Building a superpotential for a Coulomb potential with a Gaussian core in two dimensions, one function at a time

In the continuum in two dimensions, H = −½∇² + V(r) in atomic units, with V(r) = −1/r + 2e^(−0.25r²). Bound the lowest level E with m = 0 and with |m| = 2 by factorizing H. Errors are relative to the binding energy.

Bounds are rounded outwards (lower ones down, upper ones up). Errors come from the printed numbers, unless stated otherwise.

For m = 0 and any φ(r), let A = d/dr − 1/(2r) + φ. On reduced radial functions H = ½A†A + L, where L = V + ½(φ′ + φ/r − φ²), so E ≥ inf L (Barta), as A†A ≥ 0. If the solution of Au = 0 has a finite norm and energy, it gives the upper bound ⟨L⟩. Maximizing inf L is a convex problem. Of 27 candidate terms, each step adds the one that does best and can be rounded and proved in interval arithmetic, with near ties going to the shorter formula. A few of the others, picked by rank, are compared with it, using unrounded and uncertified optima. The tables give each step's bounds, L at a few radii, and the time to round and prove the lower bound. Errors are measured from the middle of the node count's interval.

1. Alone, 1/(2 + r) leaves an error of 134%. Using e^(−0.5r) instead would make it 1.2 times as large. With φ = 4.4/(2 + r), L = −1/r + 2.2/(r(2 + r)) − 11.88/(2 + r)² + 2e^(−0.25r²) ≥ −0.476, tightest at r ≈ 0.21 and 3.5. Here u = √r (2 + r)^(−4.4).
2. Adding r e^(−r²) removes 21% of the error. That gain would be 96% as large with r e^(−2r), 17% with r/√(0.04 + r²) and 1.3% with 1/√r. With φ = 4/(2 + r) + 0.6r e^(−r²), L = −1/r + 2/(r(2 + r)) − 10/(2 + r)² + 2e^(−0.25r²) + 0.6e^(−r²) − 0.6r²e^(−r²) − 2.4r e^(−r²)/(2 + r) − 0.18r²e^(−2r²) ≥ −0.42, tightest at r ≈ 0 and 3.6. Here u = √r (2 + r)⁻⁴ exp(0.3e^(−r²)).
3. Adding r/(4 + r²) removes 73% of the error. That gain would be 99.8% as large with r e^(−0.5r), 84% with 1/(1 + r) and under 1% with 1/r. With φ = 4.05/(2 + r) + 0.96r e^(−r²) − 1.67r/(4 + r²), L = −1/r + 2.025/(r(2 + r)) − 1.67/(4 + r²) − 10.22625/(2 + r)² + 6.7635r/((2 + r)(4 + r²)) + 0.27555r²/(4 + r²)² + 2e^(−0.25r²) + 0.96e^(−r²) − 0.96r²e^(−r²) − 3.888r e^(−r²)/(2 + r) + 1.6032r²e^(−r²)/(4 + r²) − 0.4608r²e^(−2r²) ≥ −0.262, tightest at r ≈ 0.12, 0.66 and 3.9.

A validated node count gives −0.20337 < E < −0.20336.
step | lower | error | upper | error | L(0.03) | L(0.21) | L(0.55) | L(1.6) | L(7) | time
1 | −0.476 | 134% | −0.1958 | 3.7% | 1.908 | −0.476 | −0.222 | −0.105 | −0.255 | 10 ms
2 | −0.42 | 107% | −0.1997 | 1.8% | −0.356 | −0.199 | −0.179 | −0.152 | −0.235 | 20 ms
3 | −0.262 | 29% | −0.1951 | 4.1% | −0.056 | −0.245 | −0.255 | 0.004 | −0.164 | 50 ms

Refitting without one term multiplies the final unrounded error by ∞ (1/(2 + r)), 4.7 (r e^(−r²)) and 3.7 (r/(4 + r²)). At step 3 the dual optimum (uncertified), the lowest-energy distribution that these terms can't rule out, puts probabilities 0.2184, 0.4542 and 0.3274 at r ≈ 0.1184, 0.6622 and 3.896. Its ⟨r⟩ ≈ 1.60 and ⟨V⟩ ≈ −1.35 compare with the true 0.964 and −1.59.

For |m| = 2, L = V + ½(φ′ + 5φ/r − φ²).

1. Alone, a constant leaves an error of 14%. Using 1/(20 + r) instead would make it 1.8 times as large, and using e^(−0.05r) instead would make it 2.0 times as large. With φ = 0.4, L = 2e^(−0.25r²) − 0.08 ≥ −0.08, tightest at r = ∞. Here u = r^(5/2) exp(−0.4r).

A validated node count gives −0.07024 < E < −0.07023.
step | lower | error | upper | error | L(3) | L(5.8) | L(8.7) | L(12) | L(20) | time
1 | −0.08 | 14% | −0.0540 | 23% | 0.1308 | −0.0796 | −0.0800 | −0.0800 | −0.0800 | 4 ms

These factorizations alone put the excitation energy between 0.119 and 0.208.